Ranking 4 shapes of H₆⁵⁺

Shape I: Sites 1–6 are fixed in the xy plane at (0,0), (1,0), (1,1), (2,1), (3,1) and (4,1), in units of 2.2.
Shape II: Sites 1–6 are fixed in the xy plane at (0,0), (0,1), (1,1), (2,1), (3,1) and (3,2), in units of 2.2.
Shape III: Sites 1–6 are fixed in the xy plane at (0,0), (0,1), (1,0), (1,1), (1,2) and (2,1), in units of 2.2.
Shape IV: Sites 1–6 are fixed in the xy plane at (0,2), (1,0), (1,1), (1,2), (2,2) and (3,2), in units of 2.2.
Each site holds a proton. An electron in ℝ³ has H = −½Δ − Σ Zᵢ/rᵢ in atomic units, Zᵢ being the 6 charges and rᵢ its distances to them. How do I, II, III and IV rank by the ground energy E, and by E + U with the nuclear repulsion U?

Bounds are rounded outwards (lower ones down, upper ones up). Differences and the percentage come from the printed bounds.

First, each one's point group, its repulsion, and the upper bound from an atomic orbital exp(−Zᵢrᵢ) on the best site:
I (Cs): U = 5/2.2 + 2/√9.68 + 2/4.4 + 2/√24.2 + 1/6.6 + 2/√48.4 + 1/√82.28 is in [4.32589, 4.32590]. Site 4 feels the potential 2/2.2 + 1/3.11 + 1/4.4 + 1/4.92 ≈ 1.66, and gives E ≤ −2.12.
II (C₂h): U = 5/2.2 + 2/√9.68 + 2/4.4 + 2/√24.2 + 1/6.6 + 2/√48.4 + 1/√62.92 is in [4.34171, 4.34172]. Site 3 feels the potential 2/2.2 + 1/3.11 + 1/4.4 + 1/4.92 ≈ 1.66, and gives E ≤ −2.12.
III (C₂v): U = 6/2.2 + 5/√9.68 + 2/4.4 + 2/√24.2 is in [5.19543, 5.19544]. Site 4 feels the potential 4/2.2 + 1/3.11 ≈ 2.14, and gives E ≤ −2.56.
IV (Cs): U = 5/2.2 + 2/√9.68 + 3/4.4 + 3/√24.2 + 1/√38.72 + 1/6.6 is in [4.51942, 4.51943]. Site 4 feels the potential 3/2.2 + 2/4.4 ≈ 1.82, and gives E ≤ −2.26.

By Lieb's monotonicity theorem, E can't fall if none of the 15 distances shrinks. No matching of equal nuclei does that for any two of I, II, III and IV.

Write E = −k²/2. Relative to −½Δ + k²/2, each k/rᵢ has the eigenvalue 1/n on the nth shell of Sturmians (hydrogen orbitals with exponent k) about its site. Raising these to 1/(N+1) past shell N can only strengthen the attraction, and dropping them only weaken it, so finite matrices enclose E (Birman–Schwinger). The table has these enclosures, and how many of the 6 pairs they order.
N | I | II | III | IV | by E | by E+U | time
2 | [−3.64, −1.35] | [−3.63, −1.30] | [−3.67, −1.58] | [−3.64, −1.39] | 0 | 0 | 0.2 s
4 | [−2.53, −1.89] | [−2.49, −1.84] | [−2.76, −2.42] | [−2.58, −2.05] | 0 | 0 | 0.1 s
6 | [−2.36, −2.13] | [−2.31, −2.12] | [−2.698, −2.646] | [−2.46, −2.33] | 4 | 3 | 0.4 s
8 | [−2.312, −2.237] | [−2.275, −2.217] | [−2.687, −2.666] | [−2.437, −2.400] | 5 | 3 | 0.8 s
10 | [−2.301, −2.272] | [−2.266, −2.240] | [−2.684, −2.672] | [−2.431, −2.413] | 6 | 5 | 2.8 s

N = 10 leaves open II/IV in E + U. The ground state is invariant under its point group, and the same shells give a floor ρ under the second invariant level. So an invariant Gaussian trial function with variance σ² has Temple's E ≥ ⟨H⟩ − σ²/(ρ − ⟨H⟩).
II: 246 functions (23 s) give E ≤ ⟨H⟩ ≤ −2.256549 and σ² ≤ 4.31×10⁻⁵; with ρ = −1.89, E(II) ≥ −2.256549 − 4.31×10⁻⁵/0.366549 ≥ −2.25667.
IV: 492 functions (27 s) give E ≤ ⟨H⟩ ≤ −2.424072 and σ² ≤ 5.14×10⁻⁵; with ρ = −2.1, E(IV) ≥ −2.424072 − 5.14×10⁻⁵/0.324072 ≥ −2.42424.

With the best bounds above, the differences in E are IV − III in [0.247, 0.260], I − IV in [0.123, 0.153] and II − I in [0.015, 0.045]. So III < IV < I < II. The widest enclosure is 7.0% of the least difference between III and II, 0.41533. Despite a smaller U, I binds the electron better than II. The differences in E + U are II − I in [0.031, 0.061], IV − II in [0.01000, 0.01032] and III − IV in [0.416, 0.429]. So I < II < IV < III.